Ground-state phase diagram of the Ising model on the Shastry–Sutherland lattice

The infinite Shastry–Sutherland lattice has sites (1,−2), (−2,−1), (2,1), (−1,2), repeated with periods (6,0) and (0,6), with metric R² = x² + y². Each site has a spin σ = ±1, and H = Σ J σᵢσⱼ, counting each pair once, with couplings labelled by symmetry class.

class | R² | example | pairs per site
1 | 8 | (4,−1) to (2,1) | 1/2
2 | 10 | (2,1) to (−1,2) | 2
3 | 20 | (−2,−1) to (2,1) | 1
5 | 34 | (1,−2) to (−4,1) | 2

Bound the ground-state energy per site, E₀, for all real J₁, J₂, J₃ and J₅.

With spatial averages C = ⟨σᵢσⱼ⟩, the energy per site is E = (1/2)J₁C₁ + 2J₂C₂ + J₃C₃ + 2J₅C₅. An inequality that holds in every state of a small cluster can be averaged over all the cluster's symmetry images. That makes it a linear constraint on these moments in any configuration, periodic or not. Below, a, b, c, … are the values on a cluster's sites, in order, and brackets give the classes of their pairs.

On the triangle a (4,−1), b (2,1), c (−1,2) [ab in class 1; bc in 2; ac in 5], ⟨(a−b+c)²⟩ = 3 − 2C₁ − 2C₂ + 2C₅ ≥ 1, as the sum is odd, so L₁ = 1 − C₁ − C₂ + C₅ ≥ 0.
On the sites of L₁, (b+c−a)² ≥ 1 gives L₂ = 1 − C₁ + C₂ − C₅ ≥ 0.
On the right triangle a (1,−2), b (2,1), c (−1,2) [ab, bc in 2; ac in 3], (a−b+c)² ≥ 1 gives L₃ = 1 − 2C₂ + C₃ ≥ 0.
On (−2,−1), (2,1), (1,4) [bc in 2; ab in 3; ac in 5], (a−b+c)² ≥ 1 gives L₄ = 1 − C₂ − C₃ + C₅ ≥ 0.
On the sites of L₄, (a+b−c)² ≥ 1 gives L₅ = 1 − C₂ + C₃ − C₅ ≥ 0.
On the sites of L₄, (b+c−a)² ≥ 1 gives L₆ = 1 + C₂ − C₃ − C₅ ≥ 0.
On the sites of L₄, (a+b+c)² ≥ 1 gives L₇ = 1 + C₂ + C₃ + C₅ ≥ 0.
On the sites of L₃, (a+b+c)² ≥ 1 gives L₈ = 1 + 2C₂ + C₃ ≥ 0.
On (2,1), (−1,2), (1,4) [bc in 1; ab, ac in 2], (b+c−a)² ≥ 1 gives L₉ = 1 + C₁ − 2C₂ ≥ 0.
On (4,−1), (−1,2), (1,4) [bc in 1; ab, ac in 5], (b+c−a)² ≥ 1 gives L₁₀ = 1 + C₁ − 2C₅ ≥ 0.
On the sites of L₁₀, (a+b+c)² ≥ 1 gives L₁₁ = 1 + C₁ + 2C₅ ≥ 0.
On the sites of L₉, (a+b+c)² ≥ 1 gives L₁₂ = 1 + C₁ + 2C₂ ≥ 0.
On (1,−2), (−4,1), (1,4) [ab, bc in 5; ac in a further class 6, with R² = 36], (a+b+c)² ≥ 1 gives 1 + 2C₅ + C₆ ≥ 0. On a (1,−2), b (−2,−1), c (2,1), d (−1,2), e (1,4) [de in 1; ab, ac, bd, cd, ce in 2; ad, bc in 3; be in 5; ae in 6], ⟨(b+c+e−a−d)²⟩ = 5 − 2C₁ − 6C₂ + 4C₃ + 2C₅ − 2C₆ ≥ 1, so 2 − C₁ − 3C₂ + 2C₃ + C₅ − C₆ ≥ 0. Adding these two cancels C₆ and leaves L₁₃ = 3 − C₁ − 3C₂ + 2C₃ + 3C₅ ≥ 0.
On (1,−2), (−4,1), (1,4) [ab, bc in 5; ac in 6], (a−b+c)² ≥ 1 gives 1 − 2C₅ + C₆ ≥ 0. On a (1,−2), b (−2,−1), c (2,1), d (−1,2), e (1,4) [de in 1; ab, ac, bd, cd, ce in 2; ad, bc in 3; be in 5; ae in 6], ⟨(a+b+c+d−e)²⟩ = 5 − 2C₁ + 6C₂ + 4C₃ − 2C₅ − 2C₆ ≥ 1, so 2 − C₁ + 3C₂ + 2C₃ − C₅ − C₆ ≥ 0. Adding these two cancels C₆ and leaves L₁₄ = 3 − C₁ + 3C₂ + 2C₃ − 3C₅ ≥ 0.
On a (4,−7), b (2,−5), c (−1,−4), d (5,−4), e (1,−2), f (7,−2), g (−2,−1), k (4,−1), l (10,−1), m (−4,1), o (2,1), p (8,1), r (−1,2), s (5,2), t (1,4), u (7,4), v (4,5), w (2,7), add these lines, whose means follow the arrows:
  −(ab + gm + lp + vw) → −4C₁
  2(bc + cg + pu + uv) − 2(dk + ek + eo + fk + ks + or + os + ot) − 3(bd + be + eg + fp + gr + ps + sv + tv) → −32C₂
  5(de + er + fs + st) + 4(bk + go + kp + ov) → 36C₃
  4(ck + co + ku + ou) + 2(ac + ae + cm + do + em + fo + kr + kt + ls + lu + sw + uw) + af + bf + dl + dp + gt + mt + rv + rw → 48C₅
  2(dr + ft) − 2(al + mw) → 0, in a further class 9, with R² = 72
Over 2¹⁸ states the least sum is −48, so L₁₅ = 12 − C₁ − 8C₂ + 9C₃ + 12C₅ ≥ 0.
On the sites of L₁₅, add:
  −(ab + gm + lp + vw) → −4C₁
  3(bd + be + eg + fp + gr + ps + sv + tv) + 2(dk + ek + eo + fk + ks + or + os + ot) − 2(bc + cg + pu + uv) → 32C₂
  5(de + er + fs + st) + 4(bk + go + kp + ov) → 36C₃
  −(af + bf + dl + dp + gt + mt + rv + rw) − 2(ac + ae + cm + do + em + fo + kr + kt + ls + lu + sw + uw) − 4(ck + co + ku + ou) → −48C₅
  2(dr + ft) − 2(al + mw) → 0, in class 9
Over 2¹⁸ states the least sum is −48, so L₁₆ = 12 − C₁ + 8C₂ + 9C₃ − 12C₅ ≥ 0.

These enclose a polytope with 17 vertices. As E is linear, its least value at a vertex bounds E₀ from below.

vertex | k with Lₖ = 0 | C₁ | C₂ | C₃ | C₅ | E
I | 1, 2, 3, 4, 5, 6, 9, 10 | 1 | 1 | 1 | 1 | (J₁ + 4J₂ + 2J₃ + 4J₅)/2
II | 1, 2, 4, 6, 7, 8, 11, 12 | 1 | −1 | 1 | −1 | (J₁ − 4J₂ + 2J₃ − 4J₅)/2
III | 3, 5, 7, 8, 9, 10, 11, 12 | −1 | 0 | −1 | 0 | (−J₁ − 2J₃)/2
IV | 1, 2, 3, 5, 7, 8, 13, 14 | 1 | 0 | −1 | 0 | (J₁ − 2J₃)/2
V | 1, 3, 4, 9, 11, 13 | 0 | 1/2 | 0 | −1/2 | J₂ − J₅
VI | 2, 6, 8, 10, 12, 14 | 0 | −1/2 | 0 | 1/2 | J₅ − J₂
VII | 4, 6, 9, 10, 11, 12 | −1 | 0 | 1 | 0 | (2J₃ − J₁)/2
VIII | 2, 5, 10, 14 | 1/3 | 0 | −1/3 | 2/3 | (J₁ − 2J₃ + 8J₅)/6
IX | 1, 7, 11, 13 | 1/3 | 0 | −1/3 | −2/3 | (J₁ − 2J₃ − 8J₅)/6
X | 3, 7, 11, 15 | −1/4 | 1/8 | −3/4 | −3/8 | (2J₂ − J₁ − 6J₃ − 6J₅)/8
XI | 5, 8, 10, 16 | −1/4 | −1/8 | −3/4 | 3/8 | (6J₅ − J₁ − 2J₂ − 6J₃)/8
XII | 3, 7, 13, 15 | 1/9 | 1/9 | −7/9 | −1/3 | (J₁ + 4J₂ − 14J₃ − 12J₅)/18
XIII | 5, 8, 14, 16 | 1/9 | −1/9 | −7/9 | 1/3 | (J₁ − 4J₂ − 14J₃ + 12J₅)/18
XIV | 3, 11, 13, 15 | −1/9 | 2/9 | −5/9 | −4/9 | (8J₂ − J₁ − 10J₃ − 16J₅)/18
XV | 8, 10, 14, 16 | −1/9 | −2/9 | −5/9 | 4/9 | (16J₅ − J₁ − 8J₂ − 10J₃)/18
XVI | 7, 11, 13, 15 | 1/13 | 1/13 | −7/13 | −7/13 | (J₁ + 4J₂ − 14J₃ − 28J₅)/26
XVII | 5, 10, 14, 16 | 1/13 | −1/13 | −7/13 | 7/13 | (J₁ − 4J₂ − 14J₃ + 28J₅)/26

Periodic structures realize these:
I: σ = +1 everywhere.
II: σ = −1 only where x ≡ 1 mod 2 (4-site cell).
III: σ = −1 only where y ≡ 2 mod 3 (4-site cell).
IV: σ = −1 only where x + y ≡ 1 mod 4 (8-site cell).
V: σ = −1 only where y ≡ 1, 2, 4, 5 mod 12 (8-site cell).
VI: σ = −1 only where y ≡ 1, 4, 8, 11 mod 12 (8-site cell).
VII: σ = −1 only where 3x − y ≡ 1, 11 mod 12 (8-site cell).
VIII: σ = −1 only where y ≡ 1, 2, 4, 7, 14, 17 mod 18 (12-site cell).
IX: σ = −1 only where y ≡ 1, 2, 4 mod 9 (12-site cell).
X: σ = −1 only where 2x + 3y ≡ 1, 2, 5, 8, 11, 13, 16, 19, 22, 23, 28, 31, 34, 38, 41, 44 mod 48 (32-site cell).
XI: σ = −1 only where 2x + 3y ≡ 1, 2, 5, 8, 13, 14, 22, 23, 28, 31, 34, 35, 40, 41, 43, 44 mod 48 (32-site cell).
XII: σ = +1 only at (−2,−7), (10,−7), (8,−5), (−7,−4), (1,−2), (4,−1), (−4,1), (2,1), (−7,2), (5,2), (−5,4), (10,5), (2,7), (−1,8), (1,10), (7,10), with periods (18,0), (0,18) (36-site cell).
XIII: σ = −1 only at (4,−7), (−4,−5), (2,−5), (−1,−4), (1,−2), (7,−2), (10,−1), (2,1), (−7,2), (5,2), (−5,4), (−2,5), (10,5), (8,7), (−1,8), (5,8), (−5,10), (7,10), with periods (18,0), (0,18) (36-site cell).
XIV: σ = −1 only at (4,−7), (10,−7), (2,−5), (−7,−4), (−5,−2), (1,−2), (−2,−1), (10,−1), (2,1), (−1,2), (1,4), (7,4), (−2,5), (10,5), (8,7), (−7,8), (1,10), (7,10), with periods (18,0), (0,18) (36-site cell).
XV: σ = −1 only at (4,−7), (−4,−5), (2,−5), (8,−5), (−1,−4), (1,−2), (7,−2), (−4,1), (2,1), (−7,2), (5,2), (−2,5), (10,5), (8,7), (−7,8), (−1,8), (5,8), (−5,10), with periods (18,0), (0,18) (36-site cell).

No structure was found for XVI or XVII, so the bounds do not meet everywhere. At J₁ = 0, J₂ = 0, J₃ = 3, J₅ = −2, for example, XVII and XI give −49/13 ≤ E₀ ≤ −15/4, a gap of 0.18% of the range of the realized vertices' energies, −15/4 to 7. A realized vertex is a ground state wherever no adjacent vertex (in brackets) is lower, for example:
XIII: 2J₁ + J₂ ≥ J₃ + 3J₅ (IV), 2J₃ + 6J₅ ≥ 13J₁ + 2J₂ (XI), 2J₃ + 2J₅ ≥ J₁ + 2J₂ (XV), 4J₂ + 14J₃ + 24J₅ ≥ J₁ (XVII).
XIV: J₁ + 10J₂ + 10J₃ ≥ 2J₅ (V), 10J₅ ≥ 5J₁ + 14J₂ + 14J₃ (X), J₁ + 2J₅ ≥ 2J₂ + 2J₃ (XII), 11J₁ + 2J₃ ≥ 34J₂ + 22J₅ (XVI).
XV: J₁ + 10J₃ + 2J₅ ≥ 10J₂ (VI), 14J₂ ≥ 5J₁ + 14J₃ + 10J₅ (XI), J₁ + 2J₂ ≥ 2J₃ + 2J₅ (XIII), 11J₁ + 34J₂ + 2J₃ + 22J₅ ≥ 0 (XVII).

The last table starts from the box in which each moment has its own range, and admits the Lₖ by cluster size. It counts the region's vertices and those that a structure realizes. The searches whose results were kept took 1 s.

inequalities | vertices | realized | relative volume
none | 16 | 2 | 11.0
up to 3 sites | 9 | 7 | 1.004
up to 5 sites | 11 | 9 | 1.00003
up to 18 sites | 17 | 15 | 1.00000